A ladder of bounds on the lowest ¹A₁, ³A₁ and ³B₂ levels of HeH₃³⁺ (T shape, R = 1.5 bohr)

Two electrons move in the continuum around fixed nuclei: H(2), H(3) and He are each a distance R from H(1), with H(2) and H(3) opposite and He at right angles to them, where R = 1.5. In atomic units Ĥ = h₁ + h₂ + 1/r₁₂, with h = −∇²/2 − 1/r_H(1) − 1/r_H(2) − 1/r_H(3) − 2/r_He. Energies omit the nuclear repulsion, 2·1/1.5 + 2/1.5 + 2·2/2.121 + 1/3 ≈ 4.886. The point group is C2v, with H(1) at (0, 0, −0.60), H(2) at (0, 1.50, −0.60), H(3) at (0, −1.50, −0.60) and He at (0, 0, 0.90). In each of the sectors ¹A₁ (totally symmetric), ³A₁ and ³B₂ (transforming like y), the levels are E₀ ≤ E₁ ≤ …, with each multiplet counted once. Enclose E₀.

Bounds are rounded outwards (lower ones and ρ down, upper ones up). Percentage gaps come from the printed numbers.

The simplest bound unites the centres. With the hydrogen-like g_A = −∇²/2 − 5/r_A, h = (1/5)g_H(1) + (1/5)g_H(2) + (1/5)g_H(3) + (2/5)g_He, so dropping the repulsion and filling each g's shells gives at least −25 for singlets (1s²) and −15.625 for triplets (1s 2s). The states of h below −0.59 are counted by the eigenvalues above 1 of its Birman–Schwinger kernel. Expanding that in 2024 Sturmians, with a bound on the rest, shows that eigenvalue number 30 is at most 0.977, so there are only 29: 12×a₁ + 7×b₂ + 7×b₁ + 3×a₂. Gaussian orbitals |i⟩ approximate those, and 4×a₁ + 2×b₂ + a₂ + 2×b₁ more allow for correlation. Bounds on their residuals prove h ≥ Σ eᵢ|i⟩⟨i| − 0.59(1 − P), where P projects on all 38. These are the main ones used below, with their radius about the centre of charge, their mean inverse distance from each kind of centre (which shows where they sit) and their e:

orbital | √⟨r²⟩ | ⟨1/r_H(1)⟩ | ⟨1/r_H(2)⟩ | ⟨1/r_He⟩ | e
1a₁ | 1.11 | 0.83 | 0.52 | 1.83 | −3.726
2a₁ | 1.41 | 1.14 | 0.68 | 0.93 | −2.665
1b₂ | 1.77 | 0.68 | 0.82 | 0.57 | −2.286
3a₁ | 2.3 | 0.69 | 0.61 | 0.54 | −1.695
2b₂ | 2.3 | 0.48 | 0.51 | 0.59 | −1.420
4a₁ | 2.4 | 0.56 | 0.48 | 0.49 | −1.400
5a₁ | 2.7 | 0.48 | 0.44 | 0.60 | −1.318
3b₂ | 3.5 | 0.38 | 0.38 | 0.35 | −1.095

¹A₁ has 16·17/2 (a₁⊗a₁) + 9·10/2 (b₂⊗b₂) + 9·10/2 (b₁⊗b₁) + 4·5/2 (a₂⊗a₂) = 236 configurations. ³A₁ has 16·15/2 (a₁⊗a₁) + 9·8/2 (b₂⊗b₂) + 9·8/2 (b₁⊗b₁) + 4·3/2 (a₂⊗a₂) = 198 configurations. ³B₂ has 16·9 (a₁⊗b₂) + 9·4 (b₁⊗a₂) = 180 configurations. Without repulsion a configuration has its bare energy, the sum of its e. A state with an electron outside P is only known to lie above −3.726 − 0.59 = −4.316, a ceiling on every bound from these orbitals. Bazley's projection restores part of the repulsion: by Cauchy–Schwarz, 1/r₁₂ is at least the operator that is (Q r₁₂ Q)⁻¹ on a set Q of configurations and 0 elsewhere, so that replacement lowers every level.

Alone in Q, a configuration is lifted by 1/⟨r₁₂⟩, which is less than its true ⟨1/r₁₂⟩, while the others stay at their bare energies. The lowest few are:

sector | configuration | bare | ⟨r₁₂⟩ | bare + 1/⟨r₁₂⟩ | ⟨1/r₁₂⟩
¹A₁ | (1a₁)² | −3.726 − 3.726 = −7.452 | 1.178 | −6.60 | 1.16
¹A₁ | 1a₁ 2a₁ | −3.726 − 2.665 = −6.391 | 1.538 | −5.74 | 0.928
¹A₁ | 1a₁ 3a₁ | −3.726 − 1.695 = −5.421 | 2.282 | −4.98 | 0.580
¹A₁ | (2a₁)² | −2.665 − 2.665 = −5.330 | 1.772 | −4.77 | 0.764
³A₁ | 1a₁ 2a₁ | −3.726 − 2.665 = −6.391 | 1.948 | −5.88 | 0.584
³A₁ | 1a₁ 3a₁ | −3.726 − 1.695 = −5.421 | 2.351 | −5.00 | 0.492
³A₁ | 1a₁ 4a₁ | −3.726 − 1.400 = −5.126 | 2.608 | −4.74 | 0.459
³A₁ | 1a₁ 5a₁ | −3.726 − 1.318 = −5.044 | 2.665 | −4.67 | 0.448
³B₂ | 1a₁ 1b₂ | −3.726 − 2.286 = −6.012 | 2.131 | −5.54 | 0.535
³B₂ | 1a₁ 2b₂ | −3.726 − 1.420 = −5.146 | 2.322 | −4.72 | 0.515
³B₂ | 2a₁ 1b₂ | −2.665 − 2.286 = −4.951 | 2.278 | −4.51 | 0.505
³B₂ | 1a₁ 3b₂ | −3.726 − 1.095 = −4.821 | 3.480 | −4.53 | 0.345

With Q made of all configurations of the lowest orbitals (65 s in all), each sector's first two levels are bounded as follows:

orbitals | size of Q in ¹A₁ | E₀ ≥ | E₁ ≥ | size of Q in ³A₁ | E₀ ≥ | E₁ ≥ | size of Q in ³B₂ | E₀ ≥ | E₁ ≥
1 | 1 | −6.604 | −6.391 | 0 | −6.391 | −5.421 | 0 | −6.012 | −5.146
2 | 3 | −6.583 | −5.677 | 1 | −5.878 | −5.421 | 0 | −6.012 | −5.146
3 | 4 | −6.580 | −5.673 | 1 | −5.878 | −5.421 | 2 | −5.543 | −5.146
4 | 5 | −6.577 | −5.673 | 1 | −5.878 | −5.421 | 2 | −5.543 | −5.146
6 | 10 | −6.563 | −5.667 | 4 | −5.871 | −5.126 | 6 | −5.530 | −4.821
9 | 21 | −6.553 | −5.640 | 12 | −5.859 | −4.989 | 10 | −5.529 | −4.821
13 | 34 | −6.550 | −5.636 | 21 | −5.857 | −4.985 | 21 | −5.521 | −4.706
29 | 140 | −6.542 | −5.626 | 111 | −5.852 | −4.975 | 105 | −5.517 | −4.694
33 | 190 | −6.517 | −5.598 | 157 | −5.842 | −4.965 | 141 | −5.511 | −4.686
38 | 236 | −6.501 | −5.579 | 198 | −5.836 | −4.961 | 180 | −5.507 | −4.683

For a normalized ψ of K symmetrized correlated Gaussians, λ = ⟨Ĥ⟩ is an upper bound and r = (Ĥ − λ)ψ is the residual. If λ < ρ ≤ E₁, then (Ĥ − E₀)(Ĥ − ρ) ≥ 0, which gives Temple's E₀ ≥ λ − ‖r‖²/(ρ − λ). Even with half its kinetic energy, h is certified to stay above −6.2. So with T the electrons' kinetic energy and any s > 0, Ĥ + c ≥ (T + s)/2 for c = 12.4 + s/2. Dividing the product by Ĥ + c discounts the residual's short wavelengths, and gives the weighted bound E₀ ≥ λ − μ(ρ + c)/(ρ − λ) for a certified μ ≥ 2⟨r|(T + s)⁻¹|r⟩. Both norms are rounded up far enough to cover the rounding of λ.

¹A₁ has ρ = −5.579, s = 2 and c = 13.4:

K | λ | ‖r‖² | μ | Temple's bound | weighted bound | seconds
4 | −6.361 | 4.67 | 0.129 | −12.34 | −7.652 | 0.4
8 | −6.405 | 3.75 | 0.0568 | −10.95 | −6.943 | 0.9
16 | −6.425 | 2.10 | 0.0137 | −8.91 | −6.552 | 2.0
32 | −6.4297 | 0.978 | 0.00250 | −7.58 | −6.4527 | 4.1
64 | −6.43067 | 0.415 | 0.000339 | −6.918 | −6.43379 | 10
128 | −6.430785 | 0.176 | 3.53×10⁻⁵ | −6.638 | −6.431110 | 32
256 | −6.4307971 | 0.0697 | 4.12×10⁻⁶ | −6.5127 | −6.4308350 | 120

In the last row ρ − λ = 0.8517971, so the weighted bound subtracts 4.12×10⁻⁶·7.821/0.8517971 ≤ 0.0000379.

³A₁ has ρ = −4.961, s = 2 and c = 13.4:

K | λ | ‖r‖² | μ | Temple's bound | weighted bound | seconds
4 | −5.740 | 4.11 | 0.109 | −11.02 | −6.921 | 0.3
8 | −5.784 | 2.70 | 0.0463 | −9.07 | −6.259 | 0.6
16 | −5.800 | 1.54 | 0.0136 | −7.64 | −5.937 | 1.4
32 | −5.8061 | 0.917 | 0.00239 | −6.90 | −5.8300 | 3.2
64 | −5.80705 | 0.372 | 0.000350 | −6.247 | −5.81055 | 9.0
128 | −5.807172 | 0.199 | 4.31×10⁻⁵ | −6.043 | −5.807602 | 28
256 | −5.8071864 | 0.0789 | 4.84×10⁻⁶ | −5.9005 | −5.8072347 | 110

In the last row ρ − λ = 0.8461864, so the weighted bound subtracts 4.84×10⁻⁶·8.439/0.8461864 ≤ 0.0000483.

³B₂ has ρ = −4.683, s = 2 and c = 13.4:

K | λ | ‖r‖² | μ | Temple's bound | weighted bound | seconds
4 | −5.421 | 3.38 | 0.101 | −10.01 | −6.614 | 0.3
8 | −5.462 | 2.52 | 0.0412 | −8.70 | −5.924 | 0.8
16 | −5.478 | 1.39 | 0.0103 | −7.23 | −5.591 | 1.6
32 | −5.4822 | 0.730 | 0.00204 | −6.396 | −5.5045 | 3.2
64 | −5.48297 | 0.349 | 0.000314 | −5.920 | −5.48640 | 7.9
128 | −5.483081 | 0.124 | 4.04×10⁻⁵ | −5.639 | −5.483522 | 24
256 | −5.4830946 | 0.0528 | 5.53×10⁻⁶ | −5.5491 | −5.4831549 | 100

In the last row ρ − λ = 0.8000946, so the weighted bound subtracts 5.53×10⁻⁶·8.717/0.8000946 ≤ 0.0000603.

Here are the lower bounds together. In brackets is each one's gap to the best upper bound, relative to the ionization energy (the ion's ground energy, from a separate trial function, less this level's upper bound: −3.710 + 6.430 = 2.720 for ¹A₁, −3.710 + 5.807 = 2.097 for ³A₁, −3.710 + 5.483 = 1.773 for ³B₂).

method | ¹A₁ | ³A₁ | ³B₂
united centres | −25 (683%) | −15.625 (468%) | −15.625 (572%)
bare | −7.452 (38%) | −6.391 (28%) | −6.012 (30%)
Bazley, one configuration | −6.604 (6.4%) | −5.878 (3.4%) | −5.543 (3.4%)
Bazley, 38 orbitals | −6.501 (2.6%) | −5.836 (1.4%) | −5.507 (1.3%)
Temple | −6.5127 (3.0%) | −5.9005 (4.4%) | −5.5491 (3.7%)
weighted | −6.4308350 (0.0014%) | −5.8072347 (0.0023%) | −5.4831549 (0.0034%)
E₀ ∈ | [−6.4308350, −6.4307971] | [−5.8072347, −5.8071864] | [−5.4831549, −5.4830946]

³A₁ − ¹A₁ is in [0.6235624, 0.6236486], and the first row whose bound on ³A₁ proves that order is "bare". ³B₂ − ¹A₁ is in [0.9476422, 0.9477404], and the first row whose bound on ³B₂ proves that order is "bare". Adding at least 4.885 for the centres puts ¹A₁ above −1.546, at least 1.301 above separated ground-state He + H⁺ + H⁺ + H⁺ (at most −(2 − 5/16)² ≤ −2.847, by a screened 1s² trial function). Adding at least 4.885 for the centres puts ³A₁ above −0.923, at least 1.577 above separated ground-state He⁺ + H + H⁺ + H⁺ (−2 − 1/2 = −2.5). The lowest triplet is ³A₁, as the same methods give ³B₂ ≥ −5.4831549, ³B₁ ≥ −5.055 and ³A₂ ≥ −4.563. The last trial functions have these means, which are not bounds (Σ runs over the electrons, and equivalent centres are averaged):

state | kinetic energy | r₁₂ | 1/r₁₂ | Σ1/r_H(1) | Σ1/r_H(2) | Σ1/r_He
¹A₁ | 2.788 | 1.52 | 0.852 | 1.801 | 1.121 | 3.013
³A₁ | 3.288 | 2.09 | 0.541 | 1.882 | 1.203 | 2.674
³B₂ | 2.816 | 2.29 | 0.492 | 1.469 | 1.345 | 2.316